Temple and Lehmann bounds for a Song–Lin-type potential for bottom–charm mesons in the s wave

In the continuum in three dimensions, H = −0.4∇² + V(r), in GeV and GeV⁻¹, for a reduced mass of 1.25, with V(r) = −0.6/√r + 0.5√r. Bound the lowest level E with ℓ = 0, using N-term polynomials in r times r e^(−0.9r) or in r² times r e^(−0.25r²) as reduced radial functions. Errors are relative to the kinetic energy.

Bounds are rounded outwards (lower ones down, upper ones up), and Temple's parameter ρ is rounded down. Errors and the gap come from the printed numbers.

Temple's bound, E ≥ ⟨H⟩ − σ²/(ρ − ⟨H⟩) with σ² = ⟨H²⟩ − ⟨H⟩², follows from (H − E)(H − ρ) ≥ 0. It needs a ρ above ⟨H⟩ and no higher than the rest of this sector's spectrum. Interval arithmetic shows V ≥ 0.95 − 0.0082944/sinh²(0.36r) − 1.2317184 sech²(0.36r). That Pöschl–Teller potential, a constant plus 0.4[α²s(s − 1)/sinh²(αr) − α²b(b + 1) sech²(αr)] with α = 0.36, s = 0.8 and b = 4.4, adds 0.4[−α²(b − s − 2n)²] to that constant for n nodes. It therefore has its second level at 0.95 + 0.4[−(0.36·1.6)²] ≈ 0.8173, so take ρ = 0.81. For reference, node counting gives 0.38741603 < E < 0.38741604, with a kinetic energy near 0.285. The tables give the N-term Ritz upper bound, that state's variance and Temple bound, and Lehmann's lower bound. Brackets give errors from the middle of the node count's interval.

For u = r e^(−0.9r), Hu/u = 0.72/r − 0.6/√r − 0.324 + 0.5√r. ⟨1/r⟩ = 0.9, ⟨1/√r⟩ = 9√5 √π/40 ≈ 0.891749 and ⟨√r⟩ = 5√5 √π/16 ≈ 1.23854, so ⟨H⟩ ≈ 0.408221. The square is 0.5184/r² − 0.864/r^(3/2) − 0.10656/r + 1.1088/√r − 0.495024 − 0.324√r + 0.25r, so ⟨H²⟩ ≈ 0.839808 − 0.924565 − 0.095904 + 0.988771 − 0.495024 − 0.401287 + 0.416667 ≈ 0.328466 and σ² ≈ 0.16182. Temple subtracts 0.16182/0.40178 ≈ 0.4028.
With u normalized and ru added, the matrices of 1, H and H² are S ≈ [[1, 1.66667], [1.66667, 3.7037]], H ≈ [[0.408221, 0.641012], [0.641012, 1.96538]] and G ≈ [[0.328466, 0.0344546], [0.0344546, 1.51719]]. From the unrounded entries, Ritz's equation is λ² − 1.44785λ + 0.422724 ≈ 0. Lehmann's bound, the best Temple bound in the span, is the root below ρ of det(G − ρH − λ(H − ρS)), here λ² − 7.53191λ + 2.70005 ≈ 0.
N | Ritz | its σ² | its Temple bound | Lehmann
1 | 0.409 (7.6%) | 0.162 | 0.005 (134%) | 0.005 (134%)
2 | 0.406 (6.5%) | 0.1045 | 0.147 (84%) | 0.377 (3.7%)
3 | 0.3899 (0.87%) | 0.0103 | 0.365 (7.9%) | 0.3848 (0.92%)
4 | 0.387482 (0.023%) | 0.000170 | 0.38707 (0.12%) | 0.38714 (0.097%)
6 | 0.3874305 (0.0051%) | 0.00009742 | 0.38719 (0.079%) | 0.38720 (0.076%)
8 | 0.3874173 (0.00044%) | 0.000240 | 0.38684 (0.20%) | 0.38722 (0.069%)
At N = 8 (80 ms), the Ritz state's innermost 1% of probability carries 98% of σ², and its outermost 1% carries under 1%. The node count's ρ = 0.864 would take Lehmann's bound to 0.38729 (0.044%).

For u = r e^(−0.25r²), Hu/u = −0.6/√r + 0.6 + 0.5√r − 0.1r². ⟨1/√r⟩ ≈ 0.8600400, ⟨√r⟩ ≈ 1.233268 and ⟨r²⟩ = 3, so ⟨H⟩ ≈ 0.400610. The square is 0.36/r − 0.72/√r − 0.24 + 0.6√r + 0.25r + 0.12r^(3/2) − 0.12r² − 0.1r^(5/2) + 0.01r⁴, so ⟨H²⟩ ≈ 0.28724 − 0.61923 − 0.24000 + 0.73996 + 0.39894 + 0.25801 − 0.36000 − 0.43164 + 0.15000 ≈ 0.18328 and σ² ≈ 0.02279. Temple subtracts 0.02279/0.4094 ≈ 0.05567.
Adding r²u gives S ≈ [[1, 3], [3, 15]], H ≈ [[0.40061, 1.16816], [1.16816, 9.36494]] and G ≈ [[0.183281, 0.502113], [0.502113, 7.67872]]. From the unrounded entries, Ritz's equation is λ² − 1.39419λ + 0.397849 ≈ 0. Lehmann's is λ² − 1.69354λ + 0.465356 ≈ 0.
N | Ritz | its σ² | its Temple bound | Lehmann
1 | 0.4007 (4.7%) | 0.0228 | 0.344 (15%) | 0.344 (15%)
2 | 0.4003 (4.5%) | 0.0226 | 0.345 (15%) | 0.345 (15%)
3 | 0.3899 (0.87%) | 0.0108 | 0.364 (8.2%) | 0.368 (6.8%)
4 | 0.3896 (0.77%) | 0.00994 | 0.365 (7.9%) | 0.368 (6.8%)
6 | 0.38824 (0.29%) | 0.00631 | 0.373 (5.1%) | 0.375 (4.4%)
8 | 0.38785 (0.15%) | 0.00462 | 0.376 (4.0%) | 0.3781 (3.3%)
At N = 8 (80 ms), the Ritz state's innermost 1% of probability carries 65% of σ², and its outermost 1% carries 3%.

With ρ = 0.81, the tables give at best 0.38722 ≤ E ≤ 0.3874173, a gap of 0.069%.